Quenched free energy of a disordered hard-core gas on a ladder

No two neighbouring sites of an infinite two-leg ladder may both be occupied. A step adds a rung, with weight u for a particle on the first leg, v for one on the second, or w if it is empty. Steps are independently of type A with v = 3 or B with v = 1, equally likely, and u = 1 and w = 1 throughout. Bound γ = lim ⟨ln Z⟩/N = −βf per step.

Bounds are rounded outwards (lower ones down, upper ones up), and the gaps between them come from the printed numbers.

The state is the last rung, 00, 10 or 01. From the old state (row) to the new (column), the transfer matrices are A = [1 1 3; 1 0 3; 1 1 0] and B = [1 1 1; 1 0 1; 1 1 0].

By Jensen, averaging Z itself bounds γ from above: (1/2)A + (1/2)B = [1 1 2; 1 0 2; 1 1 0] has the characteristic polynomial λ³ − λ² − 5λ − 2 and top eigenvalue 2.9354, so γ ≤ 1.0769. Multiplying each type's matrix by some c > 0 only adds ⟨ln c⟩ to γ, but can improve this annealed bound (Morita). Annealing shifts the types' frequencies to 0.578 and 0.422, and c = (5, 7) counters that. It gives [6 6 11; 6 0 11; 6 6 0], with eigenvalue 17.1455, and subtracting (1/2) ln 5 + (1/2) ln 7 leaves γ ≤ 1.0641. Such weights on runs of 2, 3 and 4 steps give 1.063717, 1.063650 and 1.0636349. From below, ln Z is convex in the entries' logarithms, so each entry may be replaced by its geometric mean: [1 1 1.732; 1 0 1.732; 1 1 0] has eigenvalue 2.8088, and γ ≥ 1.0327.

End the product of matrices with the column e = (2, 1, 1), which doesn't change γ. A step M after the k steps W multiplies Z by a weighted mean of the ratios of WMe's components to We's, whatever came earlier. So the mean logarithms of the least and greatest ratio bound γ.
k = 0: Ae = (6, 5, 3): 3 to 5; Be = (4, 3, 3): 2 to 3. So (1/2) ln 3 + (1/2) ln 2 ≤ γ ≤ (1/2) ln 5 + (1/2) ln 3, or 0.895 ≤ γ ≤ 1.355.
k = 1: AAe = (20, 15, 11): 3 to 11/3; ABe = (16, 13, 7): 7/3 to 8/3; BAe = (14, 9, 11): 3 to 11/3; BBe = (10, 7, 7): 7/3 to 5/2. So (1/2) ln 3 + (1/2) ln(7/3) ≤ γ ≤ (1/2) ln(11/3) + (1/4) ln(8/3) + (1/4) ln(5/2), or 0.972 ≤ γ ≤ 1.124.
k = 2: AAAe = (68, 53, 35): 35/11 to 53/15; AABe = (50, 37, 29): 37/15 to 29/11; ABAe = (56, 47, 23): 23/7 to 47/13; ABBe = (38, 31, 17): 19/8 to 17/7; BAAe = (46, 31, 35): 35/11 to 31/9; BABe = (36, 23, 29): 23/9 to 29/11; BBAe = (34, 25, 23): 23/7 to 25/7; BBBe = (24, 17, 17): 12/5 to 17/7. So 1.034 ≤ γ ≤ 1.097.
k = 3: AAAAe = (226, 173, 121): 173/53 to 121/35; AAABe = (174, 137, 87): 87/35 to 137/53; AABAe = (172, 125, 103): 125/37 to 103/29; AABBe = (120, 89, 69): 69/29 to 89/37; ABAAe = (182, 151, 77): 151/47 to 77/23; ABABe = (146, 123, 59): 59/23 to 123/47; ABBAe = (128, 103, 59): 103/31 to 59/17; ABBBe = (92, 75, 41): 41/17 to 46/19; BAAAe = (156, 103, 121): 103/31 to 121/35; BAABe = (116, 79, 87): 87/35 to 79/31; BABAe = (126, 79, 103): 79/23 to 103/29; BABBe = (86, 55, 69): 69/29 to 55/23; BBAAe = (112, 81, 77): 81/25 to 77/23; BBABe = (88, 65, 59): 59/23 to 13/5; BBBAe = (82, 57, 59): 57/17 to 59/17; BBBBe = (58, 41, 41): 41/17 to 29/12. So 1.049 ≤ γ ≤ 1.078.

Gaps are relative to the plain annealed bound's excess over the last row's midpoint, 0.0133.
k | sequences | γ ≥ | γ ≤ | gap | time
3 | 16 | 1.049 | 1.078 | 218% | <0.01 s
4 | 32 | 1.056 | 1.071 | 113% | <0.01 s
5 | 64 | 1.0606 | 1.0668 | 47% | <0.01 s
6 | 128 | 1.0621 | 1.0651 | 23% | <0.01 s
7 | 256 | 1.0629 | 1.0644 | 11% | <0.01 s
8 | 512 | 1.06330 | 1.06394 | 4.8% | <0.01 s
10 | 2,048 | 1.06356 | 1.06370 | 1.1% | 0.01 s
12 | 8,192 | 1.063615 | 1.063645 | 0.23% | 0.04 s
14 | 32,768 | 1.0636272 | 1.0636338 | 0.050% | 0.2 s
16 | 131,072 | 1.0636298 | 1.0636313 | 0.011% | 0.7 s
18 | 524,288 | 1.06363045 | 1.06363077 | 0.0024% | 3 s

The periodic chain AB = [5 4 2; 4 4 1; 2 1 2] grows at 1.1088 per step, above γ. Long pure stretches, with eigenvalues 3.3539 and 1 + √2, give 1.0457, below γ.